Grand potential of free fermions on the edge-decorated triangular lattice with two types of bond at T = 1

The infinite edge-decorated triangular lattice has sites A, B, C and D in each cell (r₁,r₂). With a bare letter meaning cell 0, the bonds of type 1 are the translates of A–B, B–C(1,−1) and B–D; those of type 2 are the translates of A–B(−1,0), B–C and B–D(0,−1). Spinless fermions hop with the one-particle matrix h, whose elements are −3 on type 1 and −1 on type 2, with site energies 2 measured from the chemical potential. With Boltzmann's constant 1, bound W = 1 − T ln 2 − Ω, where Ω is the grand potential per site.

Bounds are rounded outwards (lower ones down, upper ones up), and the gaps between them come from the printed numbers.

Over h's eigenvalues ε, Ω = ⟨ε⟩/2 − T⟨ln 2cosh(ε/2T)⟩. So W is the mean of g(x) = ln cosh((1/2)√x) over the spectrum of x = h². As a sum of T ln(1 + x/ν²) over Matsubara frequencies ν, g has derivatives of alternating sign. The absolute entries of h map the site weights (4, 7, 4, 4) to (36, 62, 36, 36), at most 9 times as much, so x ≤ 81.

Summing the squares in a row of hᵏ gives the diagonal of h²ᵏ.
At A, C and D, h²: 3² + 2² + 1² = 14; h⁴: 14² + 12² + 2×9² + 4² + 6×3² + 2×1² = 574; h⁶: 129² + 68² + 2×54² + 51² + 6×18² + 2×12² + 3×9² + 2×6² + 3×3² = 32272; h⁸: 840² + 574² + 2×504² + 344² + 4×201² + 2×192² + 2×96² + 5×72² + 4×39² + 4×36² + 4×27² + 3×24² + 4×12² + 10×9² + 4×3² = 1958462.
At B, h²: 3×3² + 2² + 3×1² = 34; h⁴: 34² + 3×12² + 3×4² + 6×3² = 1690; h⁶: 188² + 3×129² + 3×51² + 6×18² + 6×12² + 9×9² + 9×3² = 96688; h⁸: 1690² + 3×840² + 3×344² + 6×270² + 6×96² + 9×72² + 9×24² + 6×18² + 6×9² = 5874874.

For k = 0, 1, …, the moments mₖ = ⟨xᵏ⟩ begin 1, 19, 853, 48376, 2937565, 185441614, 12069064648, 806044463488. The means of (81 − x)xᵏ begin 62, 686, 20717, 980891, 52501151, 2951706086.

A Gauss, Radau or Lobatto rule replaces the spectrum by a few weighted nodes with the same moments up to order K, fixing none, one or both ends of x's range as nodes. The others are the roots of a polynomial that is orthogonal under the weight which vanishes at those ends. The rule integrates a Hermite interpolant of g, whose remainder has one sign, so rules with a node at 0 give lower bounds and the others upper bounds.
K = 1: Lobatto gives (62/81) g(0) + (19/81) g(81), so W ≥ 0.892.
   Gauss gives g(19), so W ≤ 1.500.
K = 2: Radau gives (492/853) g(0) + (361/853) g(853/19), so W ≥ 1.125.
   Radau gives (961/1084) g(343/31) + (123/1084) g(81) ≈ 0.8912 + 0.4320, so W ≤ 1.324.
K = 3: Lobatto gives 0.4850 g(0) + 0.44715 g(30.200) + 0.06785 g(81) ≈ 0 + 0.9205 + 0.2583, so W ≥ 1.178.
   Gauss, from the roots of 164x² − 10723x + 63845, gives 0.7626 g(6.625) + 0.23736 g(58.759) ≈ 0.5089 + 0.7453, so W ≤ 1.255.
K = 4: Radau, from the roots of 63845x² − 4849669x + 55168523, gives 0.3169 g(0) + 0.4859 g(13.93) + 0.1972 g(62.03) ≈ 0 + 0.581 + 0.640, so W ≥ 1.221.
   Radau, from the roots of 271286x² − 15534460x + 81232379, gives 0.7299 g(5.821) + 0.2411 g(51.44) + 0.02900 g(81) ≈ 0.4372 + 0.6977 + 0.1104, so W ≤ 1.246.

Gaps are relative to the last row's midpoint, W ≈ 1.24, and some odd K are skipped.
K | W ≥ | W ≤ | gap/W
5 | 1.2333 | 1.2420 | 0.70%
6 | 1.2373 | 1.2407 | 0.27%
7 | 1.2383 | 1.2398 | 0.12%
8 | 1.23908 | 1.23962 | 0.044%
10 | 1.239480 | 1.239545 | 0.0052%
12 | 1.239515 | 1.239528 | 0.0010%
14 | 1.2395242 | 1.2395255 | 0.00010%
These rules and 20 exact moments took 0.2 s. The high-temperature series begins 19/8 − 853/192 + 6047/360 − 9987721/129024 ≈ −62.68, with growing terms. Over a range of T, K = 8 gives:
T | W ≥ | W ≤
4 | 0.537140 | 0.537141
2 | 0.884836 | 0.884841
1 | 1.23908 | 1.23962
1/2 | 1.5123 | 1.5186
1/4 | 1.671 | 1.688

Now reverse the hopping's sign on the A–B(−1,0) bonds.
At A, C and D, h²: 3² + 2² + 1² = 14; h⁴: 14² + 12² + 2×9² + 4² + 6×3² + 2×1² = 574; h⁶: 129² + 68² + 2×54² + 51² + 6×18² + 3×9² + 4×6² + 3×3² = 32056.
At B, h²: 3×3² + 2² + 3×1² = 34; h⁴: 34² + 3×12² + 3×4² + 6×3² = 1690; h⁶: 188² + 3×129² + 3×51² + 6×18² + 9×9² + 6×6² + 9×3² = 96040.
The moments become 1, 19, 853, 48052, 2862397, 174351094, …, first differing at m₃. With the same K for both models, it takes K = 8 to prove that this raises Ω, by W ≤ 1.23855 against the old bound, W ≥ 1.23908.